Γ₈⊗(e + t₂) Jahn–Teller model with anharmonicity: lowest level of a sector

An electronic quartet is coupled to five degenerate vibrations aᵢ through Hermitian 4×4 matrices with ΓᵢΓₖ + ΓₖΓᵢ = 2δᵢₖ. Their number of quanta, N = Σaᵢ†aᵢ, has no cut-off, and in units of one quantum
H = N + 0.5N(N − 1) + 0.2ΣᵢΓᵢ(aᵢ + aᵢ†).
Enclose the lowest energy E among the states that H connects to a state with no quanta.

Bounds are rounded outwards (lower ones down, upper ones up). Gaps, misses and percentage errors come from the printed numbers.

With A = ΣΓᵢaᵢ, anticommutation gives AA† + A†A = 2N + 5. So repeated A† generates a chain from N = 0, along which A†A takes the values 0, 5, 2, 7, 4, …. In this chain d(n) = ⟨n|H|n⟩ and β(n) = ⟨n−1|H|n⟩², counting sites from 0.
d(2j) = 2j + 0.5(2j)(2j−1) = 2j² + j, β(2j) = 0.04(2j).
d(2j+1) = (2j+1) + 0.5(2j+1)(2j) = 2j² + 3j + 1, β(2j+1) = 0.04(2j+5).
Thus d = 0, 1, 3, 6, 10, 15, 21, 28, … and β = 0, 0.2, 0.08, 0.28, 0.16, 0.36, 0.24, 0.44, ….

For any weight q > 0, a link can lower the energy by at most qψ(n)² + (β/q)ψ(n−1)², by a completed square. So H ≥ diag R, with R(n) = d(n) − q(n) − β(n+1)/q(n+1) and q(0) = 0. The weights q(2j) = 0.2(2j) and q(2j+1) = 0.2(2j+5) give
R(2j) = 2j² + j − 0.2(2j) − 0.2 = 2j² + 0.6j − 0.2,
R(2j+1) = 2j² + 3j + 1 − 0.2(2j+5) − 0.2 = 2j² + 2.6j − 0.2.
So R = −0.2, −0.2, 2.4, 4.4, 9, … and E ≥ R(0) = −0.2.

Now keep sites 0 to 3 exact. For the tail, q(2j) = 0.8(2j) and q(2j+1) = 0.8(2j+5) give
R(2j) = 2j² + j − 0.8(2j) − 0.05 = 2j² − 0.6j − 0.05,
R(2j+1) = 2j² + 3j + 1 − 0.8(2j+5) − 0.05 = 2j² + 1.4j − 3.05.
Beyond site 3, R(n) ≥ R(4) = 6.75 ≥ x = −0.1743, so there the pivots of H − x, eliminated inwards by p(n) = d(n) − x − β(n+1)/p(n+1), are at least q(n). From q(4) = 3.2, rounding down:
p(3): 6.1743 − 0.16/3.2 → 6.1243
p(2): 3.1743 − 0.28/6.1243 → 3.1285
p(1): 1.1743 − 0.08/3.1285 → 1.1487
p(0): 0.1743 − 0.2/1.1487 → 0.0001
All are positive, so E ≥ −0.1743. The state ψ = (100, −39, 4) has Σψ² = 11537 and Σdψ² = 1521 + 48 = 1569, and the links subtract 2(3900√0.2 + 156√0.08) ≥ 3576.5, so ⟨H⟩ ≤ (1569 − 3576.5)/11537 ≤ −0.174.

The coupling lowers the level by S = d(0) − E ≈ 0.174. Each row is a separate certificate, whose pivots keep more digits than the worked ones.
last site kept | lower (pivots) | upper (chain cut there) | gap/S | time
1 | −0.1774 | −0.1708 | 0.038 | 3 ms
2 | −0.174136 | −0.174082 | 3.1e-4 | 3 ms
3 | −0.17413122 | −0.17413082 | 2.3e-6 | 4 ms
4 | −0.1741309455 | −0.1741309448 | 4.0e-9 | 3 ms

The bound −0.2 misses by 15% of S, of which 11% is ⟨R⟩ − R(0) and 89% the dropped squares. Uncertified, ⟨N⟩ ≈ 0.134.

Second-order perturbation theory about site 0 gives 0 − 0.2/1 ≈ −0.2000, which is too low by 15% of S. Fourth order adds (0.2/1²)(0.2/1 − 0.08/3) ≈ 0.0347, and the sum, −0.1653, is too high by 5.1% of S.

With the couplings scaled by λ, new round weights, and the miss and S taken from each row's upper bound:
λ | bound from the least R | E | its miss/S
0.25 | −0.012500 | [−0.012368, −0.012367] | 1.1%
0.5 | −0.05000 | [−0.04802, −0.04801] | 4.1%
1.5 | −0.3600 | [−0.3482, −0.3481] | 3.4%
2 | −0.6400 | [−0.5499, −0.5498] | 16%
3 | −1.125 | [−1.000, −0.999] | 13%